Closed-walk bounds for the Γ-matrix Kitaev model on the triangular kagome lattice, K = (2, 1)

Spins 3/2, each with five anticommuting Hermitian matrices Γ that square to 1, sit on the infinite triangular kagome lattice (a kagome lattice with a small triangle set into each triangle). Its 2D cell has nine sites (A1 to A3, B1 to B6), and B5(0,−1) is B5 shifted by (0,−1) cells. Each cell's 18 bonds form two symmetry classes:
class 1, K₁ = 2: A1–B1, A1–B3, A1–B5(0,−1), A1–B6(0,−1), A2–B1, A2–B2, A2–B4, A2–B5, A3–B2, A3–B3, A3–B4(−1,0), A3–B6(−1,0) (making a connected net)
class 2, K₂ = 1: B1–B2, B1–B3, B2–B3, B4–B5, B4–B6, B5–B6 (making triangles)
A site uses a different Γ for each of its bonds in H = Σ K ΓᵢΓⱼ. Bound the ground-state energy per site, e, without assuming a flux sector.

Bounds are rounded outwards (lower ones down, upper ones up), and any percentage after “over” down. Gaps come from the printed bounds.

Kitaev's mapping turns H into free Majorana fermions with conserved bond signs uᵢⱼ = −uⱼᵢ = ±1. For the best signs, e = −⟨|ε|⟩/2, averaged over the eigenvalues ε of Mᵢⱼ = iKuᵢⱼ. Row sums show |ε| ≤ 8. The moments μₙ = ⟨εⁿ⟩ count closed walks, and odd loops cancel against their reverses. Let w₁, w₂ be the mean product of iu around these loops, from −1 (π flux) to 1:
w₁: A1–B1–B2–B3, six squares a cell
w₂: A1–B1–A2–B2–A3–B3, two hexagons a cell
With ΣK² = 16 at A1 and 10 at B1,
  μ₂ = 12
  μ₄ = 260 + (64/3)w₁
  μ₆ = 19364/3 + 1120w₁ + (512/3)w₂
  μ₈ = 514156/3 + (138368/3)w₁ + (34816/3)w₂ + 512v
where −1 ≤ v ≤ 1 averages the nine further loops a cell that 8 steps can trace.

Cauchy–Schwarz gives e ≥ −√μ₂/2 ≥ −1.7321. An even polynomial that touches t = |ε| from above at 2 and 5 uses more:
  5900 + 2211t² − 68t⁴ + t⁶ − 6860t = (t − 2)²(t − 5)²(59 + 14t + t²) ≥ 0.
Averaging gives 6860⟨|ε|⟩ ≤ 63620/3 − (992/3)w₁ + (512/3)w₂, which is at most 21708, at w₁ = −1 and w₂ = 1. So e ≥ −5427/3430 > −1.5823.

For a trial sector, take u = 1 along each bond as listed, but −1 on A1–B5(0,−1), A2–B1, A2–B5, A3–B2, A1(0,1)–B6, A2(0,1)–B5(0,1) and B1(0,1)–B3(0,1), repeated by (1,0) and (1,−2). Then w₁ = −1 and w₂ = 1, and this sector has μ₄ = 716/3 and μ₆ = 16516/3. Hölder's inequality gives e ≤ −√(μ₂³/μ₄)/2 ≤ −1.3453, and polynomials under |ε| of degree 8, 12 and 60 give −1.4527, −1.4867 and −1.5253. An uncertified band sum is −1.5270.

Any even polynomial above |ε| on [0, 8] bounds e from below once every loop is given its worst flux. A linear program picks one of each degree, and Sturm's theorem checks it. The last two columns describe the uncertified optimum, and like the gap they use the loop relations.
degree | loop types | e ≥ | with loop relations | relative gap to −1.5253 | touches at t | w₁, w₂
2 | 0 | −1.7321 | −1.7321 | 14% | 3.5 | –
4 | 1 | −1.6767 | −1.6767 | 9.9% | 3.2, 8.0 | −1
6 | 2 | −1.5818 | −1.5818 | 3.7% | 2.0, 4.9 | −1, 1
8 | 4 | −1.5751 | −1.5737 | 3.2% | 1.9, 4.8, 8.0 | −1, 1
10 | 6 | −1.5585 | −1.5483 | 1.5% | 1.3, 3.8, 5.3 | −1, 1
12 | 13 | −1.5579 | −1.5463 | 1.4% | 1.3, 3.7, 5.2, 8.0 | −1, 1
14 | 41 | −1.5573 | −1.5398 | 0.95% | 1.1, 3.2, 4.6, 5.4 | −1, 1
The 579 loop relations at degree 14 are among the linear inequalities that follow when two loops' signs fix that of a third.

The best lower bound is the table's entry for degree 14 with loop relations, from a separate polynomial that isn't printed. So −1.5398 ≤ e ≤ −1.5253. At degree 14 with the loop relations, w₁ ≥ −0.57 would force e ≥ −1.5249, so over 78% of those squares have π flux; and w₂ ≤ 0.29 would force e ≥ −1.5251, so over 64% of those hexagons have zero flux.